The magnetization curve of the spin-(½, 3/2) Heisenberg cross-coupled ladder

Each cell n ∈ ℤ has spins aₙ and bₙ of lengths ½ and 3/2 (ħ = 1), and

H = H₀ − h Sᶻ_total, with H₀ = Σₙ [aₙ·aₙ₊₁ + bₙ·bₙ₊₁ + aₙ·bₙ + 0.5 (aₙ·bₙ₊₁ + bₙ·aₙ₊₁)].

Bound M, the ground state's Sᶻ per cell, for h ≥ 0.

Bounds on energies, M and h are rounded outwards (lower ones down, upper ones up). Widths come from the printed bounds.

Let e(h) be the ground-state energy per cell. At h = 4.8, the translates of

K = a₂·a₃ + 0.5 b₁·b₂ + 0.5 b₂·b₃ + a₂·b₂ + 0.5 a₂·b₃ + 0.5 b₁·a₂ − 4 aᶻ₂ − 0.8 aᶻ₃ − bᶻ₁ − 2.55 bᶻ₂ − 1.25 bᶻ₃

add up to H. The lowest sectors of K begin at −6.419 for total Sᶻ = 3/2 (38 states), −6.603 for 5/2 (25), −6.640 for 7/2 (13) and −6.365 for 9/2 (5). So e(4.8) ≥ −6.640.

Below, L ≤ e comes in the same way from clusters of up to eight spins, with optimized weights. These are separate certificates, which are not printed, and L(4.8) = −6.522 improves on the bound from K. A matrix-product state with ⟨H₀⟩ ≤ ε and magnetization m (both rounded safely) gives e ≤ U = ε − hm, rounded up. Reversing all spins shows that M ≥ 0 for h > 0. A ground state at h is a trial state at h′, so (h′ − h)M ≤ U(h) − L(h′), and the best h′ on each side gives the last column. A cluster certificate proves M = 2 for h > 7.001.

h | ε | m | U | L | proved M
0 | −3.344 | 0 | −3.344 | −3.535 | within ±0.26
0.6 | −3.304 | 0.1129 | −3.3717 | −3.544 | 0 to 0.40
1.2 | −3.1626 | 0.2692 | −3.4856 | −3.646 | 0 to 0.56
1.8 | −2.9047 | 0.4407 | −3.6979 | −3.847 | 0.12 to 0.73
2.4 | −2.5128 | 0.6269 | −4.0173 | −4.148 | 0.30 to 0.92
3 | −1.9421 | 0.8377 | −4.4552 | −4.567 | 0.51 to 1.10
3.6 | −1.3339 | 1.023 | −5.0167 | −5.137 | 0.74 to 1.26
4.2 | −0.7302 | 1.1779 | −5.6773 | −5.774 | 0.92 to 1.41
4.8 | −0.0414 | 1.3309 | −6.4297 | −6.522 | 1.09 to 1.53
5.4 | 0.7501 | 1.4861 | −7.2748 | −7.359 | 1.25 to 1.65
6 | 1.6522 | 1.6443 | −8.2136 | −8.262 | 1.42 to 1.82
6.6 | 2.6816 | 1.8076 | −9.2485 | −9.30001 | 1.64 to 1.92
7.2 | 4 | 2 | −10.4 | −10.4 | 2

The trial magnetization rises at every step of this grid until it saturates.

At h = 3.6, the rows 3 and 4.8 give (−4.567 + 5.0167)/0.6 ≤ M ≤ (−5.0167 + 6.522)/1.2. That interval depends on the cluster (a run of sites in the order a₁, b₁, a₂, …) as follows. The row b₁…b₃ beats the −6.640 of K on the same cluster, because K has simple weights in place of the optimal ones.

best of up to three clusters of each length, by the sum of both L | L(3) | L(4.8) | M(3.6) | width, as a part of saturation | time
a₁…b₂ | −5.00001 | −6.80001 | 0.02 to 1.49 | 74% | 0.06 s
b₁…b₃ | −4.682 | −6.616 | 0.55 to 1.34 | 40% | 0.2 s
a₁…b₃ | −4.66 | −6.616 | 0.59 to 1.34 | 38% | 0.4 s
b₁…b₄ | −4.57 | −6.522 | 0.74 to 1.26 | 26% | 2 s
first table (up to 8 spins) | −4.567 | −6.522 | 0.74 to 1.26 | 26% | 2 s

The rounded table can't prove an exactly flat plateau, but it limits how wide one can be. A state of magnetization M has ⟨H₀⟩ ≥ L + hM for every row of the first table. To be a ground state it must lie at or below every trial energy, which is possible only between the fields listed here for chosen values of M.

M | ⟨H₀⟩ ≥ | lowest h | highest h
0 | −3.535 | 0 | (−3.1626 + 3.535)/0.2692 ≤ 1.39
1 | −1.537 | (−1.537 + 2.5128)/(1 − 0.6269) ≥ 2.61 | (−0.0414 + 1.537)/(1.3309 − 1) ≤ 4.52